Size consistency of a 2-RDM bound: one C–N π bond and one unpaired electron of the radical cation of 1-azabutadiene with its C3–N–H9 angle at 180°, far from one B=N bond of aminoborane with the three bonds at B each 8° out of plane

A. C₃H₅N⁺, the radical cation of 1-azabutadiene (SMILES C=CC=N, with its heavy atoms numbered from the left), with its C3–N–H9 angle set to 180°. It lies in the xy plane. Bond lengths in Å: C3–N 1.22. We keep 3 electrons in 3 atom-centred combinations of ROHF/cc-pVDZ orbitals of the doublet, and freeze the other 26. They are 1 = pz(C3), 2 = pz(N), 3 = p(N).

B. Aminoborane (BH₄N, SMILES BN), with the three bonds at B each 8° out of plane. Bond lengths in Å: B–N 1.38. We keep 4 electrons in 4 localized RHF/cc-pVDZ orbitals, and freeze the other 12. Filled in the mean field: 4 = σ(B–N), 5 = π(B–N). Empty: 6 = π*(B–N), 7 = σ*(B–N).

H = Σ h_pq E_pq + ½ Σ (pq|rs)(E_pq E_rs − δ_qr E_ps), where E_pq = a_p†a_q + b_p†b_q, and a and b annihilate up and down electrons. Our bounds are for this finite model, defined by these rounded integrals, with h_pq = h_qp, (pq|rs) = (qp|rs) = (rs|pq) and all others zero. All energies are in millihartree.
h11 = −1226, h22 = −1864, h33 = −1804, h44 = −2731, h55 = −2074, h66 = −1356, h77 = −1317, h12 = −178, h45 = 8, h46 = 15, h47 = 304, h56 = 237, h57 = −5, h67 = −35
(11|11) = 603, (11|22) = 358, (11|33) = 352, (22|22) = 719, (22|33) = 606, (33|33) = 632, (44|44) = 791, (44|55) = 572, (44|66) = 453, (44|77) = 631, (55|55) = 566, (55|66) = 393, (55|77) = 481, (66|66) = 462, (66|77) = 451, (77|77) = 566
(12|12) = 6, (13|13) = 2, (23|23) = 33, (45|45) = 71, (46|46) = 17, (47|47) = 133, (56|56) = 83, (57|57) = 25, (67|67) = 38
(11|12) = −4, (22|12) = −6, (33|12) = −6, (44|45) = −3, (44|46) = −7, (44|47) = −110, (44|56) = −67, (44|57) = 3, (44|67) = 7, (55|45) = −4, (55|46) = −3, (55|47) = −104, (55|56) = −108, (55|57) = 2, (55|67) = 6, (66|45) = 2, (66|46) = 2, (66|47) = 17, (66|56) = 21, (66|57) = 2, (66|67) = 4, (77|45) = −2, (77|46) = −4, (77|47) = −52, (77|56) = −29, (77|57) = 2, (77|67) = 4
(13|23) = −1, (45|46) = −5, (45|47) = 3, (45|56) = 3, (45|57) = −14, (45|67) = 39, (46|47) = 4, (46|56) = 3, (46|57) = 19, (46|67) = 10, (47|56) = 80, (47|67) = −3, (56|57) = 1, (56|67) = −1, (57|67) = 4

A and B are so far apart that they don't interact, but we treat them as one system, so N = 7. Does the error of a lower bound add over the two, and how cheaply can we bound the energy E of the lowest doublet to within 0.2, using no density matrix that covers a whole molecule? The variational 2-RDM (two-electron reduced density matrix) lower bound, or bootstrap, is a semidefinite program. Its unknowns are the one- and two-body moments (expectation values), and it minimizes ⟨H⟩ under conditions that the true state meets. The moments that it finds, the minimizer, need not be those of any state. They can be taken real, and averaged over spin rotations, the changes of orbitals' signs that leave H unchanged and a common phase of A's orbitals. For an open shell, averaging over rotations makes the program smaller but the bound weaker. We start with the sum rules ⟨N⟩ = 7, ⟨E_pq N⟩ = 7⟨E_pq⟩ and ⟨S²⟩ = ¾, and with ⟨O†O⟩ ≥ 0 for every O that removes two electrons (the P condition), adds two (Q) or moves one (G). At each step we try further conditions, going on to larger ones, up to a limit, if none gains much. We shortlist them by their results, and from that list keep the cheapest that meets the target, or else the cheapest that gains at least three quarters as much as the best.

For orbital 1, say, α1 = a1†a1, β1 = b1†b1, α1′ = 1 − α1, n1 = E11, m1 = 2 − n1, q1 = n1 − 1, S1 is its spin, and s1 projects on single occupation. A configuration lists the number of electrons in each orbital. The upper bound comes from a trial state, here the lowest doublet eigenvector, at −10050.025. Its main configurations, with their weights rounded down, are 1112200 49.9%, 0212200 44.3%, 2012200 3.5%, 1112020 0.41%, 0212020 0.36%, 1111111 0.33%. Numbers are computed in floating point unless they are called proved. Proved bounds are rounded outwards. Unproved energies and gains can be off by 1 in their last digit, as we round them so that they add up. Working uses the printed numbers, an expectation value given without working uses the unrounded moments, and a 0 may be a small number rounded.

The best way to share the electrons is A with 3 electrons and spin ½, at −3916.074, and B with 4 electrons and spin 0, at −6133.951. On each alone, P, Q and G leave gaps of 0.334 and 0.386, which add up to 0.720. H has no terms that link A and B, so equally good minimizers can differ in the moments that do, and a difference or violation there may cost no energy.

Step 1. P, Q and G give −10053.304, which leaves a gap of 3.279. We show a few of the moments, rounded, in units of 10⁻⁴. We mostly pick ones that differ a lot from the trial state's, or that a test below depends on.
moment | meaning | trial state | minimizer
q3 | excess electrons in p(N) of A | 0 | 252
s3 | p(N) of A singly occupied | 10000 | 9747
m4n7 | holes in σ(B–N) of B times electrons in σ*(B–N) of B | 180 | 216
m5n7 | holes in π(B–N) of B times electrons in σ*(B–N) of B | 80 | 124
q1q3 | excess electrons in pz(C3) of A times excess electrons in p(N) of A | 0 | −82
E74² | a pair from σ(B–N) of B to σ*(B–N) of B | −1046 | −1180
E75² | a pair from π(B–N) of B to σ*(B–N) of B | −279 | −474
Against the trial state, the minimizer changes the terms of H that move no electrons by −1.74. Among the others, it saves most on moving a pair from σ(B–N) of B to σ*(B–N) of B (−1.78).

From the trial state to the minimizer, A's mean number of electrons goes 3.0000 → 3.0272, its variance 0.0000 → 0.0042 and its squared spin 0.7500 → 0.7399. A's energy changes by −10.281, and B's by +7.002.

To find the numbered tests, we scan thousands of simple inequalities at the minimizer, and pick a few that it breaks, favouring short ones with a large estimated gain.

(1) X = α4′ + α5′ − α7 takes integer values, so X(X − 1) ≥ 0.
⟨½X(X − 1)⟩ = ⟨α7 + α4′α5′ − α4′α7 − α5′α7⟩ = 68 + 8 − 68 − 26 = −18, which is impossible. The trial state gives 0.

(2) X = q1 + q2 + q3, the electrons in molecule A less 3, takes integer values, so X² ≥ X.
⟨X⟩ = ⟨q1 + q2 + q3⟩ = −4033 + 4053 + 252 = 272
⟨X²⟩ = ⟨3 − s1 − s2 − s3 + 2 q1q2 + 2 q1q3 + 2 q2q3⟩ = 30000 − 5252 − 5179 − 9747 + 2(−4726) + 2(−82) + 2(−78) = 50
⟨½X(X − 1)⟩ = ½(50) − ½(272) = −111, which is impossible. The trial state gives 0.

Erdahl's T1 condition is ⟨O†O + OO†⟩ ≥ 0 for any sum O of products of three annihilators. The three-body terms cancel. T2 is like T1, but for products of a creator followed by two annihilators. Braces limit O to some orbitals. Three sets in braces give the orbitals for each of O's three factors. Doublet or quartet limits O to that spin. We can ask that a few orbitals have a positive reduced density matrix, with only the electron numbers and spins that the other orbitals can complete. Its higher moments are new unknowns, shared with any other condition on those orbitals.
A condition's cost is its number of Lagrange multipliers: one for an equation or inequality, and r(r + 1)/2 for each spin block with r rows, which makes 3724 for P, Q and G. Its least eigenvalue is that of its matrix at the current minimizer, in the moments' units, with a row for each distinct product of operators. Its gain is the rise in the bound when we add it and solve again. A density matrix has a row for each allowed state. Higher moments are chosen to make the least eigenvalue as large as possible, even where kept conditions share them.
We usually include T1 or T2 on one whole molecule, drawn at random. To search for good orbitals for another condition, we estimate the gains of many choices, solve with up to three of the most promising, and list the best. Other candidates may just take the orbitals of a numbered test. In all we solve with 16 conditions, and list 8.
condition | cost | least eigenvalue | gain
(1) alone | 1 | – | 0.517
(2) for every choice of orbitals | 35 | – | 1.351
T1 on {1,2,3} | 37 | −97 | 1.319
T2 on {1,2} | 39 | −22 | 0.388
density matrix of {4,5,7} | 105 | −1.1 | 0.923
T1 on {4,5}{4,7}{5,6,7} | 130 | −40 | 1.956
quartet T1 on {1,2,4,5,6,7} | 210 | −26 | 0.682
T2 on {1,2,3} | 423 | −92 | 0.704
We keep T1 on {4,5}{4,7}{5,6,7}, and the gap falls to 1.323.

Step 2.
moment | meaning | trial state | minimizer
s3 | p(N) of A singly occupied | 10000 | 9962
S1·S2 | spin correlation of pz(C3) of A and pz(N) of A | −3797 | −3852
S2·S3 | spin correlation of pz(N) of A and p(N) of A | 332 | 427
E65² | a pair from π(B–N) of B to π*(B–N) of B | −1789 | −1843
E64E75 | electrons from σ(B–N) of B to π*(B–N) of B and from π(B–N) of B to σ*(B–N) of B | 288 | 253

A's mean number of electrons goes 3.0000 → 3.0039, its variance 0.0000 → 0.0017 and its squared spin 0.7500 → 0.7615. A's energy changes by −2.496, and B's by +1.173.

(3) X = α1 + α2 + β3 − 1 takes integer values, so X(X − 1) ≥ 0.
⟨½X(X − 1)⟩ = ⟨1 − α1 − α2 − β3 + α1α2 + α1β3 + α2β3⟩ = 10000 − 2933 − 7068 − 5019 + 8 + 1608 + 3389 = −15, which is impossible. The trial state gives 21.2. Mixing in 15/36.2 ≈ 41% of the trial state would repair it, so alone it can close at most that much of the gap.

(4) This tests the spins and occupations of molecule A with the T2 operators u = a3†a1a2, v = b3†a1b2 and w = b3†b1a2, writing (u,v) for ⟨u†v + vu†⟩.
(u,u) = ⟨α1α2α3′ + α1′α2′α3⟩ = ⟨α3 + α1α2 − α1α3 − α2α3⟩ = 5019 + 8 − 1359 − 3674 = −6, which is already impossible
(v,v) = ⟨α1β2β3′ + α1′β2′β3⟩ = ⟨β3 + α1β2 − α1β3 − β2β3⟩ = 5019 + 2576 − 1608 − 3674 = 2313
(w,w) = ⟨β1α2β3′ + β1′α2′β3⟩ = ⟨β3 + β1α2 − β1β3 − α2β3⟩ = 5019 + 2576 − 1359 − 3389 = 2847
(u,v) = ⟨a2†b3†b2a3⟩ = −285
(u,w) = ⟨a1†b3†b1a3⟩ = 249
(v,w) = ⟨−a1†b2†b1a2⟩ = −2568
For O = 7u + 4v + 3w, (O,O) = 49(−6) + 16(2313) + 9(2847) + 56(−285) + 42(249) + 24(−2568) = −4797, which is impossible. The trial state gives 4.1.

We solve with 14 conditions, and list 7.
condition | cost | least eigenvalue | gain
(4) alone | 1 | – | 0.204
(3) alone | 1 | – | 0.048
(2) for every choice of orbitals | 35 | – | 0.071
T1 on {1,2,3} | 37 | −74 | 0.952
quartet T2 on {1,2,3,6} | 300 | −14 | 0.057
density matrices of {1,2,5}, {1,2,6} and {4,6,7} | 315 | −3.5 | 0.133
T2 on {1,2,3} | 423 | −83 | 0.703
The last addition has cut the gain of (2) for every choice of orbitals from 1.351 to 0.071. We keep T1 on {1,2,3}, and the gap falls to 0.371.

Step 3.
moment | meaning | trial state | minimizer
m5n6 | holes in π(B–N) of B times electrons in π*(B–N) of B | 433 | 483
q1m5 | excess electrons in pz(C3) of A times holes in π(B–N) of B | −112 | −15
q2m5 | excess electrons in pz(N) of A times holes in π(B–N) of B | 112 | 3
S6·S7 | spin correlation of π*(B–N) of B and σ*(B–N) of B | −22 | −25
E65² | a pair from π(B–N) of B to π*(B–N) of B | −1789 | −1861

A's mean number of electrons goes 3.0000 → 3.0042, its variance 0.0000 → 0.0003 and its squared spin 0.7500 → 0.7497. A's energy changes by −1.606, and B's by +1.235.

(5) X = α4′ + α5′ + β5′ − α6 − α7 takes integer values, so X(X − 1) ≥ 0.
⟨½X(X − 1)⟩ = ⟨α6 + α7 + α4′α5′ + α4′β5′ − α4′α6 − α4′α7 + α5′β5′ − α5′α6 − β5′α6 − α5′α7 − β5′α7 + α6α7⟩ = 144 + 64 + 15 + 30 − 16 − 61 + 93 − 142 − 99 − 19 − 28 + 11 = −8, which is impossible. The trial state gives 0.

(6) W = 8 S4·S7 + 5 S6·S7 vanishes unless σ*(B–N) of B has an unpaired electron. If only orbital 4 has one too, W ≥ −6, and if only 6 has, W ≥ −15/4. If both have, W is 13/4 in the quartet and −27/4 or ¼ in the doublets. So W ≥ −(27/4) s7.
⟨(27/4) s7 + 8 S4·S7 + 5 S6·S7⟩ = (27/4)(69) + 8(−44) + 5(−25) = −11.25, which is impossible. The trial state gives 2.4. So alone it can close at most 11.25/13.65 ≈ 82% of the gap.

We solve with 14 conditions, and list 7.
condition | cost | least eigenvalue | gain
(5) alone | 1 | – | 0.135
(6) alone | 1 | – | 0.007
quartet T1 on {1,2,3,4,7} | 55 | −2.7 | 0.000
T1 on {4,5,6,7} | 220 | −7.5 | 0.192
density matrices of {1,2,5}, {1,2,6} and {4,6,7} | 315 | −5.0 | 0.042
T2 on {4,6,7} | 423 | −1.0 | 0.011
T2 on {1,2,3} | 423 | −0.03 | 0.000
We keep T1 on {4,5,6,7}, and the gap falls to 0.179.

In place of our additions, the density matrices of {1,2,3} and {4,5,6,7} would treat each molecule exactly, cost 1048 and leave 0.000. Since H conserves A's number of electrons, we could also fix it with further sum rules, and take the least of the bounds for all possible numbers. For those nearest the trial state's, P, Q and G alone then give −9066.702 for 2, −10051.210 for 3 and −9804.438 for 4.

T2′ extends T2 by letting each of its two squares add its own single annihilators, on any of the same orbitals, to O.
Our three additions cost 387, and meet the target. Leaving out each addition in turn would lose 0.000, 1.032 and 0.192. So T1 on {4,5}{4,7}{5,6,7}, the costliest that the target can spare, could now be dropped, which would save 130 and leave a gap of 0.179. For comparison, P, Q and G would leave 0.179 with all of T1 at a cost of 6958, or 0.099 with all of T2′ at a cost of 74781.

For the member of the multiplet with Sz = S, which S₊ annihilates, instead of the average over rotations, P, Q and G alone would cost 10675 and leave an energy gap of 1.881.

For the conditions that we kept, the Lagrange multipliers write H as a constant plus terms with nonnegative expectation values (a sum-of-squares certificate, too long to print). Rounding them and the trial state, checking in exact arithmetic and rounding the result outwards proves −10050.205 ≤ E ≤ −10050.025.
Evaluating the certificate in the trial state shows where the remaining gap is, rounded so as to add up: 0.039 in P, 0.001 in Q, 0.137 in G and 0.002 in T1 on {4,5,6,7}. The other conditions have under 0.001 each.